Whole electrons as constraints: CH₃NH⁻ as the C–N bond stretches, (6e, 6o)

The model geometry is Cs, with these bond lengths in Å: C–N 1.40; C–H1 1.12; C–H2, C–H3 1.16; N–H4 1.03. Angles: H1–C–N 110°, H2–C–N 120°, H4–N–C 106°. Dihedrals: H2–C–N–H4 62°, H1–C–N–H4 180°. From there C–N is set to r = 1.4, 2.8, 3.5 and 4.5 Å, the pieces moving rigidly. At each point H is the Coulomb Hamiltonian of 6 electrons in the 6 active orbitals of a ¹A′ CASSCF/cc-pVDZ solution, with 6 inner orbitals (4 a′, 2 a″) kept full. This finite model is defined by its integrals in double precision, and its lower bounds say nothing about the continuum.

The active orbitals are rotated to diagonalize their Löwdin population on one side of the bond, A (C, H1, H2 and H3), assigned to A if that exceeds ½, and made natural within each side. At 4.5 Å, A has orbitals 1, 2 and 3 of these (Cs labels):
1 (a′): σ(C–H1); H1 1s 44%, C 2p 43%
2 (a′): on C; C 2p 80%, C 2s 18%
3 (a′): σ*(C–H1); H1 1s 53%, C 2p 34%
4 (a′): σ(N–H4); N 2p 54%, H4 1s 45%
5 (a′): N 2p
6 (a′): σ*(N–H4); H4 1s 51%, N 2p 38%

E(r) is H's lowest singlet eigenvalue, in millihartree (mEh) from −94.583 hartree, and the stretching energy is E(4.5 Å) − E(1.4 Å). Do the density-matrix lower bounds share out fractions of an electron, and what does it buy to forbid that?

Energy bounds are rounded outwards (lower ones down, upper ones up). The gaps and percentages that follow come from the printed numbers.

⟨H⟩ is linear in the one- and two-electron density matrices (the moments), so its minimum under conditions that every state obeys is a lower bound, here certified in interval arithmetic. The minimizing moments are called the optimum. With annihilators a, occupations n = a†a and their total N, ⟨B†B⟩ ≥ 0 for any linear combination B of monomials aa (D), a†a† (Q) or a†a (G). For aaa (T1) or a†aa (T2), the three-electron terms cancel in ⟨B†B + BB†⟩ ≥ 0. The moments are spin-invariant, and obey the sum rules ⟨X(N − 6)⟩ = ⟨XS_z⟩ = 0 for X = 1 or a†a.

A count K, meaning a sum of occupations with integer coefficients, has integer eigenvalues, so ⟨(K − j)(K − j − 1)⟩ ≥ 0 for every whole j. This cut is linear in the moments. It says that if ⟨K⟩ has the fractional part f, then K's variance is at least f(1 − f), where G only asks for 0.

Full CI gives a numerically exact trial state Ψ, and a stretching energy of 161.008 mEh. Each lower bound below is followed by its gap to the trial energy, as a share of that. N_A counts the active electrons on A, and is listed by its mean and variance (rounded and uncertified). A ! marks a variance that no state could have.
r | E ≤ | N_A in Ψ | E ≥ by DQG | its N_A | E ≥ by DQG+T1+T2 | its N_A
1.4 Å | −0.132 | 2.996, 0.428 | −3.39 (2.0%) | 2.996, 0.420 | −0.197 (0.040%) | 2.996, 0.428
2.8 Å | 127.537 | 3.239, 0.199 | 121.94 (3.5%) | 3.258, 0.185 ! | 127.444 (0.058%) | 3.239, 0.199
3.5 Å | 153.341 | 3.081, 0.076 | 148.27 (3.1%) | 3.113, 0.083 ! | 153.269 (0.045%) | 3.081, 0.077
4.5 Å | 160.876 | 3.003, 0.003 | 158.35 (1.6%) | 3.026, 0.013 ! | 160.871 (0.0031%) | 3.003, 0.003
So at 4.5 Å, DQG shares the charge between the sides as no state or mixture of states could.

At 4.5 Å, Ψ has the leading weights |210210⟩ 0.972, |210012⟩ 0.012, |012210⟩ 0.0092, |220200⟩ 0.0031 (digits are occupations), and the mean occupations 1.98, 1.00, 0.02, 1.97, 1.00, 0.03. The DQG optimum has 1.98, 1.03, 0.02, 1.97, 0.98, 0.03. A search over coefficients 0 and ±1 now adds, at first one at a time, cuts that are violated by over 0.001 (n with no arrow counts both spins). Each line describes the optimum under the cuts above it, only the first few are shown, and a sum marked ≈ was taken before rounding. From DQG, each line's cut is the best of up to six tried, except an opening one for N_A.

From DQG, where E ≥ 158.35:
K = N_A = n₁ + n₂ + n₃ has the mean 3.026 and the variance 0.013, below 0.026×0.974 = 0.025 (in Ψ, 3.003 and 0.003). Imposing ⟨(K − 3)(K − 4)⟩ ≥ 0 gives E ≥ 158.85, with 20% of the gap closed.
K = n₁↑ + n₃↑ + n₅↑ − n₁↓ − n₃↓ has the mean 0.4955 and the variance 0.2448, below 0.4955×0.5045 = 0.2500 (in Ψ, 0.4984 and 0.2511). Imposing ⟨K(K − 1)⟩ ≥ 0 gives E ≥ 158.983, with 25% of the gap closed so far.
K = n₄ + n₅ + n₆ − n₁↑ − n₃ has the mean 1.9791 and the variance 0.0157, below 0.9791×0.0209 = 0.0205 (in Ψ, 1.9866 and 0.0136). Imposing ⟨(K − 1)(K − 2)⟩ ≥ 0 gives E ≥ 159.048, with 28% of the gap closed so far.

At 2.8 Å, the orbitals are 1 [σ(C–H1), a′], 2 [on C, a′], 3 [σ*(C–H1), a′], 4 [σ(N–H4), a′], 5 [N 2p, a′] and 6 [σ*(N–H4), a′], with the first 3 on A. Ψ has the leading weights |210210⟩ 0.725, |220200⟩ 0.239, |210012⟩ 0.0086, |200220⟩ 0.0081, and the mean occupations 1.98, 1.24, 0.02, 1.97, 0.76, 0.03. The DQG optimum has 1.97, 1.26, 0.03, 1.97, 0.75, 0.03.

From DQG, where E ≥ 121.94:
K = N_A = n₁ + n₂ + n₃ has the mean 3.2581 and the variance 0.1854, below 0.2581×0.7419 = 0.1915 (in Ψ, 3.2386 and 0.1991). Imposing ⟨(K − 3)(K − 4)⟩ ≥ 0 gives E ≥ 122.01, with 1.3% of the gap closed.
K = n₁ + n₂↑ + n₃ has the mean 2.6265 and the variance 0.2275, below 0.6265×0.3735 = 0.2340 (in Ψ, 2.6193 and 0.2360). Imposing ⟨(K − 2)(K − 3)⟩ ≥ 0 gives E ≥ 123.59, with 29% of the gap closed so far.

The lower bounds after up to 13 such cuts each (at most 12 a round), with the share of each gap that the cut for N_A alone closes, and that all of them close (– if the search found none violated by over 0.001 at the start, or there was no gap):
r | DQG and cuts | N_A alone | all cuts | DQG+T1+T2 and cuts | N_A alone | all cuts
1.4 Å | −3.38 (2.0%) | – | 0.3% | −0.197 (0.040%) | – | –
2.8 Å | 123.59 (2.5%) | 1.3% (E ≥ 122.01) | 29% | 127.444 (0.058%) | – | –
3.5 Å | 149.82 (2.2%) | 20% (E ≥ 149.26) | 31% | 153.269 (0.045%) | – | –
4.5 Å | 159.055 (1.1%) | 20% (E ≥ 158.85) | 28% | 160.871 (0.0031%) | – | –

At 4.5 Å, DQG with cuts (6.6 s, the whole search included) is still looser than DQG+T1+T2 without (3.1 s). In this orbital space the stretching energy is at least 158.35 − (−0.132) = 158.482 mEh by DQG, and at least 160.871 − (−0.132) = 161.003 by DQG+T1+T2.